Relaxation rate of a birth–death process with pairwise autocatalysis

A count n = 0, 1, 2, … rises by one at rate b(n) = 1 + 0.5n + 0.25n(n − 1) (inflow + division + pairwise autocatalysis) and falls by one at rate d(n) = 0.5n(n + 1) (recombination with an excess partner). Bound the generator's gap Δ, with no cut-off on n.

Bounds are rounded outwards (lower ones down, upper ones up). Percentages come from the printed bounds.

For any observable f, the differences f(n+1) − f(n) decay under a tridiagonal matrix whose row n is −d(n), a(n) = b(n) + d(n+1), −b(n+1). Constants drop out, so its lowest level is Δ. A positive trial vector with successive ratios v(n) gives Chen's Barta-type bound Δ ≥ inf κ(n), κ = a(n) − d(n)/v(n−1) − b(n+1)v(n).
With v = 1, κ = 0.5n + 0.5, and runs 0.5, 1, 1.5, 2, 2.5, 3, …. Its least value is at n = 0, so Δ ≥ 1/2.

From π(n+1)/π(n) = b(n)/d(n+1), the equilibrium π runs 0.351, 0.351, 0.176, 0.073, 0.029, 0.012, 0.0047, …, with median 1. Hardy's inequality gives Δ ≥ 1/(4B), where B is the largest product of a tail's probability and the resistance Σ1/(πb) between it and the median. From the unrounded π, the largest on each side are 1/b(0) = 1 for n = 0 and 0.298 × 1.90 for n ≥ 2. So Δ ≥ 1/(4 × 1) ≥ 0.250.

To force κ ≥ x, take p(n) = b(n+1)v(n) from the pivots p(n) = a(n) − x − b(n)d(n)/p(n−1):
n | b | d | a | p at x = 1.12, rounded down | at 1.13, up
0 | 1 | 0 | 2 | 0.88 | 0.87
1 | 1.5 | 1 | 4.5 | 1.675 | 1.646
2 | 2.5 | 3 | 8.5 | 2.902 | 2.814
3 | 4 | 6 | 14 | 4.609 | 4.342
4 | 6 | 10 | 21 | 6.861 | 6.052
5 | 8.5 | 15 | 29.5 | 9.796 | 7.303
6 | 11.5 | 21 | 39.5 | 13.72 | 5.302
7 | 15 | 28 | 51 | 19.26 | −29.34
8 | 19 | 36 | 64 | – | –
As p(7) ≥ b(8), continue with v = 1. Then κ(8 + j) − 1.12 ≥ 0.5j + 3.38 ≥ 0, so Δ ≥ 1.12. The pivot −29.34 shows that a finite block has a level at or below 1.13, so Δ ≤ 1.13.

The same two tests, with x optimized:
pivots kept | tail v | Δ ≥ | Δ ≤ | width over the best upper bound | seconds
2 | 1 | 0.775 | 1.51 | 65% | 0.02
5 | 1 | 1.091 | 1.167 | 6.8% | 0.02
7 | 1 | 1.1174 | 1.133 | 1.4% | 0.01
9 | 1 | 1.12168 | 1.1249 | 0.29% | 0.02
11 | 1 | 1.12240 | 1.12306 | 0.059% | 0.02
14 | 1 | 1.12255 | 1.12262 | 0.0062% | 0.02
16 | 1 | 1.12256 | 1.12258 | 0.0018% | 0.02

So 1.12256 ≤ Δ ≤ 1.12258, a width of 0.0018% of the upper bound. Hardy reaches 22% of that bound, and v = 1 reaches 45%. The test function n has ⟨b⟩/Var n ≈ 2.00/1.52, about 1.17 times that bound (uncertified).